A spin-6 Bose gas with collision energies 0, 3, 1, 7, 1, 2, 2: bounds for all particle numbers

N bosons of spin f = 6 share one spatial mode, so each has 13 states. With n_F the number of pairs of total spin F = 0, 2, 4, 6, 8, 10, 12,
H = 3 n₂ + n₄ + 7 n₆ + n₈ + 2 n₁₀ + 2 n₁₂.
Bound the ground-state energy E_N for every N, and the energy per pair e = lim 2E_N/N².

Bounds are rounded outwards (lower ones down, upper ones up), and the certificate's constant and x_F terms down. Gaps and percentages come from the printed numbers, and pair fractions are rounded to sum to 1.

The energy per pair is linear in the fractions x_F of pairs with each F, and any condensate bounds it from above. In one Zeeman state the x_F are squared Clebsch–Gordan coefficients, and the energies are about 2 for |6⟩, 2 for |5⟩, 1.662 for |4⟩, 3.120 for |3⟩, 2.362 for |2⟩, 2.490 for |1⟩ and 2.274 for |0⟩. The lowest has x = (0, 0, 0, 0, 45/133, 110/437, 66/161). Among all superpositions of two Zeeman states, the following have the two lowest interior minima. The state √p |4⟩ + √(1 − p) |−4⟩ has at most (221/133) p² + (221/133) (1 − p)² + 2.1082 p(1 − p), which is at most 1.358 at p = 1/2. The state √p |4⟩ + √(1 − p) |0⟩ has at most (221/133) p² + 2.2745 (1 − p)² + 3.0617 p(1 − p), which is at most 1.643 at p = 17/20. Varying all 13 amplitudes gives e ≤ 1.339, with x ≈ (0.077, 0, 0.136, 0.002, 0.383, 0.198, 0.204).

For k = 1, …, 12, the rank-k multipole's square, N + 2 Σ R_k(F) n_F with the 6j symbol R_k(F) = 13{6 6 F; 6 6 k}, isn't negative. So G_k = Σ R_k(F) x_F ≥ −1/(N − 1), which tends to 0. Minimizing over the x_F under such conditions bounds e from below. Start from e ≥ 0 at x₀ = 1, and each time impose the violated one that gains most. Only the closest runners-up are named, and bounds come from the unrounded minima.
1. G₁ = (−42 x₀ − 39 x₂ − 32 x₄ − 21 x₆ − 6 x₈ + 13 x₁₀ + 36 x₁₂)/42 is −1 there. Imposing G₁ ≥ 0 gives e ≥ 1.076, at x₀ = 6/13 and x₁₂ = 7/13. In its place, G₇ (which was −1.0) would give 0.929, G₃ (which was −1.0) would give 0.841 and G₉ (which was −1.0) would give 0.766.
2. G₅ = (−5236 x₀ − 578 x₂ + 2320 x₄ − 903 x₆ − 930 x₈ + 1749 x₁₀ + 484 x₁₂)/5236 is −7/17 there. Imposing G₅ ≥ 0 gives e ≥ 1.252, at x₄ = 3/17, x₈ = 4/7 and x₁₂ = 30/119. In its place, G₁₁ (which was −0.46) would give 1.139, G₇ (which was −0.46) would give 1.134 and G₉ (which was −0.46) would give 1.118.
3. G₆ = (14212 x₀ − 1938 x₂ − 3800 x₄ + 5253 x₆ − 4710 x₈ + 5797 x₁₀ + 484 x₁₂)/14212 is −0.228 there. Imposing G₆ ≥ 0 gives e ≥ 1.291, at x₀ ≈ 0.122, x₄ ≈ 0.268, x₈ ≈ 0.196 and x₁₂ ≈ 0.414. In its place, G₂ (which was −0.052) would give 1.256.
4. G₇ = (−106590 x₀ + 36822 x₂ − 6935 x₄ − 8145 x₆ + 8145 x₈ + 29425 x₁₀ + 1089 x₁₂)/106590 is −0.12 there. Imposing G₇ ≥ 0 gives e ≥ 1.324, at x₀ ≈ 0.077, x₄ ≈ 0.137, x₈ ≈ 0.385, x₁₀ ≈ 0.197 and x₁₂ ≈ 0.204. In its place, G₉ (which was −0.16) would give 1.324.
All 12 now hold. As Σ x_F = 1,
3 x₂ + x₄ + 7 x₆ + x₈ + 2 x₁₀ + 2 x₁₂ ≥ 1.324 + 0.693 G₁ + 0.717 G₅ + 0.359 G₆ + 0.273 G₇ + 2.3532 x₂ + 6.0343 x₆,
so for every N, 1.324 N(N − 1) − 2.042 N ≤ 2E_N ≤ 1.339 N(N − 1). This certificate is rounded.

Unrounded, the best condensate has, for k ≤ 8, G₁ ≈ 0, G₂ ≈ 0, G₃ ≈ 0, G₄ ≈ 0.20, G₅ ≈ 0, G₆ ≈ 0.0023, G₇ ≈ 0, G₈ ≈ 0.29. With its energy rounded up to 1.339, the excess of 0.015 over 1.324 comes from the certificate's terms (multiplier times value in the unrounded state), led by 6.0343·0.00225 for x₆ (91%) and 0.359·0.00225 for G₆ (5%). The other 4% is rounding.

Any q of the bosons have at least the q-particle ground energy, so that energy per pair also bounds e. It can be taken for the plain H, or after subtracting the best multiples of the G_k.
q | levels | e ≥, plain | e ≥, with G_k | gap | time
2 | 7 | 0.000 | 1.324 | 1.3% | 1 ms
3 | 25 | 0.881 | 1.324 | 1.3% | 0.2 s
4 | 86 | 0.881 | 1.324 | 1.3% | 0.5 s
6 | 676 | 1.074 | 1.329 | 0.89% | 6 s
Gaps are shares of 32/13 − 1.339, the gain over the mean pair energy. So 1.329 ≤ e ≤ 1.339, with the lower bound from the row q = 6, whose own certificate isn't printed. With the energy capped at that upper bound, the linear program proves that the optimal condensate has 0.071 ≤ x₀ and a spin per boson, √(42 G₁), of at most 0.91.

At finite N, the bounds on E_N are:
N | ≥ (same certificate) | ≥ (linear program at this N) | ≤ (diagonalization) | ≤ (condensate)
4 | 3.8 | 4.7 | 5.3 | 8.1
5 | 8.1 | 8.9 | 10.8 | 13.4
6 | 13.7 | 14.5 | 16.2 | 20.1
8 | 28.9 | 29.6 | 32.5 | 37.5
9 | 38.4 | 39.1 | 43.3 | 48.3